A Delsarte–Yudin test of an eigenspace embedding of the triangular graph T(13) as a ground state of 1/r⁴ on S⁶⁴

N = 78 classical particles lie on the unit sphere in ℝ⁶⁵, and r is the chord between two. The energy E sums 1/r⁴ over all 3003 pairs, and E₀ is its minimum. The candidate is the vertices of the triangular graph T(13), which is distance-regular with intersection array {22, 10; 1, 4}, projected on the eigenspace −2 of its adjacency matrix and normalized.

Bounds are rounded outwards (lower ones down, upper ones up). Unlike other decimals, differences from a bound (also as percentages) use its printed value.

A vertex has 22, 55 others at graph distances 1, 2. The eigenvalue equation for the inner products t_i at distance i reads 22t₁ = −2, 1 + 11t₁ + 10t₂ = −2t₁, so they are −1/11, 1/55. Their squares sum to 6/5 over all vertices, which confirms the dimension 78/(6/5) = 65.

With t = x·y = 1 − r²/2, a pair has f(t) = 1/(2 − 2t)². The zonal polynomials of S⁶⁴ are P₁ = t, P₂ = (65t² − 1)/64, P₃ = (67t³ − 3t)/64, … Decimals are calculated from unrounded values, and then rounded.
t | partners n | f | P₂ | P₃
−1/11 | 22 | 121/576 | −7/968 | 37/10648
1/55 | 55 | 3025/11664 | −37/2420 | −563/665500
So E/N = ½ Σ n f = 440561/46656. The candidate's structure factors S_k = 1 + Σ n P_k are S₁ = 0, S₂ = 0, S₃ = 6231/6050, so it's a 2-design. Any configuration's S_k are sums of squares, and for h = Σ c_k P_k,
2E/N = 78c₀ − h(1) + Σ n (f − h) + Σ_(k≥1) c_k S_k.
A bound needs h ≤ f and c₁, c₂, … ≥ 0.

Interpolating f at its own −1/11, −1/11, 1/55, 1/55 gives Newton coefficients 121/576, 1331/3456, 512435/839808, 0.843438, and h = 0.261508 + 0.538018 P₁ + 0.736688 P₂ + 0.805672 P₃. It proves E₀/N ≥ 9.0278, and misses the candidate by (c₃S₃)/2 ≈ 0.415.

In an ideal 2-design, the 77 partners would have Σt = −1, Σt² = 1/5. Radau quadrature puts them at −1 and the root of 95t + 1, with weights 0.19, 76.81. The divided differences of f at −1, −1/95, −1/95 are
order 0: 1/16, 9025/36864, 9025/36864
order 1: 13585/73728, 0.484537
order 2: 0.303473
Newton's products expand as
t + 1 = 1 + P₁
(t + 1)(t + 1/95) = 32/1235 + (96/95) P₁ + (64/65) P₂
So h = 0.254622 + (12065/24576) P₁ + (214795/718848) P₂. The slack f − h = (9025/3538944)(t + 1)(t + 1/95)²(167 − 119t)/(1 − t)² is nonnegative on [−1, 1). Hence E₀/N ≥ (78c₀ − h(1))/2 ≈ (78 × 0.254622 − 12833/12288)/2, and
9.4080 ≤ E₀/N ≤ 9.4428.

These bounds differ by 0.0348, which is 5.2% of the 0.663 saved over random positions. Of the slack, 71.0% comes from t = −1/11 and 29.0% from t = 1/55.

Lower degrees give 9.379 (degree 1, contacts at −0.013).